Shifting the density of three strictly correlated atoms on 7 sites of a square lattice

A finite lattice model has three atoms, at most one per site. The sites are A (2,0), B (0,1), C (1,1), D (2,1), E (0,2), F (1,2), G (1,3):

      A
  B C D
  E F
    G

The soft-core pair energy 200/(1 + r⁶/64) is rounded to w = 197, 178, 100, 68, 22, 12 at squared distances r² = 1, 2, 4, 5, 8, 10. For 0 ≤ x ≤ 0.7 the mean occupations are ρ = A 0.7 − x, B 0.6, C 0.7 − x, D x, E 0.6, F 0.2, G 0.2 + x. A plan is a mixture of configurations (lists of occupied sites) with these means, and V(x) is the least mean repulsion of any plan.

The pair energies are
   B   C   D   E   F   G
A 68 178 197  22  68  12
B    197 100 197 178  68
C        197 178 197 100
D             68 178  68
E                197 178
F                    197

Lower bounds. For a potential u on the sites, let c be the least of repulsion minus summed u over the 35 configurations. Averaging over a plan gives V(x) ≥ c + Σ u_i ρ_i(x), a line of slope u_D + u_G − u_A − u_C. Each u below is optimal at the stated x, and a configuration that attains c is in brackets.
1. At x = 0, u = (40, 207, 298, 105, 180, 207, 0) has c = 287 − 427 = −140 (ABE) and Σuρ = 510.2 − 233x, so V ≥ 370.2 − 233x.
2. At x = 0.7, u = (0, 285, 285, 156, 363, 363, 234) has c = 287 − 726 = −439 (AEF) and Σuρ = 707.7 + 105x, so V ≥ 268.7 + 105x.
3. Lines 1 and 2 cross at x ≈ 0.30, where u = (0, 139, 217, 88, 203, 149, 74) has c = 148 − 213 = −65 (ABG) and Σuρ = 401.7 − 55x, so V ≥ 336.7 − 55x.
4. Lines 1 and 3 cross at x ≈ 0.19, where u = (40, 166, 257, 105, 139, 166, 0) has c = 287 − 345 = −58 (ABE) and Σuρ = 424.1 − 192x, so V ≥ 366.1 − 192x.
5. Lines 2 and 3 cross at x ≈ 0.43, where u = (0, 231, 231, 102, 309, 255, 180) has c = 287 − 564 = −277 (AEF) and Σuρ = 572.7 + 51x, so V ≥ 295.7 + 51x.
6. Lines 3 and 4 cross at x ≈ 0.21, where u = (0, 139, 217, 78, 203, 139, 64) has c = 287 − 342 = −55 (ABE) and Σuρ = 397.7 − 75x, so V ≥ 342.7 − 75x.
7. Lines 3 and 5 cross at x ≈ 0.39, where u = (0, 153, 231, 102, 231, 177, 102) has c = 287 − 408 = −121 (AEF) and Σuρ = 447.9 − 27x, so V ≥ 326.9 − 27x.

Upper bounds. At both ends, and wherever the highest line changes, a plan attains it:
x = 0: 0.4 ACE + 0.2 ABE + 0.2 BCG + 0.1 ABF + 0.1 BCF costs 0.4·378 + 0.2·287 + 0.2·365 + 0.1·314 + 0.1·572 = 370.2.
Lines 1 and 4, x = 4.1/41 = 0.1: 0.3 BCG + 0.2 ABE + 0.2 ACE + 0.1 ABF + 0.1 AEF + 0.1 CDE costs 0.3·365 + 0.2·287 + 0.2·378 + 0.1·314 + 0.1·287 + 0.1·443 = 346.9.
Lines 4 and 6, x = 23.4/117 = 0.2: 0.3 BCG + 0.2 ABE + 0.2 AEF + 0.2 CDE + 0.1 ABG costs 0.3·365 + 0.2·287 + 0.2·287 + 0.2·443 + 0.1·148 = 327.7.
Lines 6 and 3, x = 6/20 = 0.3: 0.3 BCG + 0.2 AEF + 0.2 BDE + 0.1 ABG + 0.1 AEG + 0.1 CDE costs 0.3·365 + 0.2·287 + 0.2·365 + 0.1·148 + 0.1·212 + 0.1·443 = 320.2.
Lines 3 and 7, x = 9.8/28 = 0.35: 0.3 BCG + 0.2 AEF + 0.2 BDE + 0.15 AEG + 0.1 BDG + 0.05 CDE costs 0.3·365 + 0.2·287 + 0.2·365 + 0.15·212 + 0.1·236 + 0.05·443 = 317.45.
Lines 7 and 5, x = 31.2/78 = 0.4: 0.3 BCG + 0.2 AEF + 0.2 BDE + 0.1 AEG + 0.1 BDG + 0.1 DEG costs 0.3·365 + 0.2·287 + 0.2·365 + 0.1·212 + 0.1·236 + 0.1·314 = 316.1.
Lines 5 and 2, x = 27/54 = 0.5: 0.2 AEF + 0.2 BCG + 0.2 BDG + 0.2 DEG + 0.1 BDE + 0.1 BEG costs 0.2·287 + 0.2·365 + 0.2·236 + 0.2·314 + 0.1·365 + 0.1·443 = 321.2.
x = 0.7: 0.4 DEG + 0.3 BDG + 0.1 BEF + 0.1 BEG + 0.1 BFG costs 0.4·314 + 0.3·236 + 0.1·572 + 0.1·443 + 0.1·443 = 342.2.
Mixing neighbouring plans attains it in between, so V is exact throughout. Its greatest sag below its end-to-end chord is 38.75, and relative to that the largest gap was 51% with 2 lines, 10% with 3 or 4, 4.4% with 5 and 2.7% with 6.

At a kink two potentials are optimal, so their difference stops a combination of counts n from fluctuating:
x | slope | in every optimal plan
0.1 | −233 → −192 | n(ADG) = 1
0.2 | −192 → −75 | 7n(EG) − n(AC) = 6
0.3 | −75 → −55 | n(DFG) = 1
0.35 | −55 → −27 | n(EFG) − n(A) = 1
0.4 | −27 → 51 | n(ACD) = 1
0.5 | 51 → 105 | n(F) − n(A) = 0
For any bias b between −192 and −75, V(x) − bx is least at x = 0.2.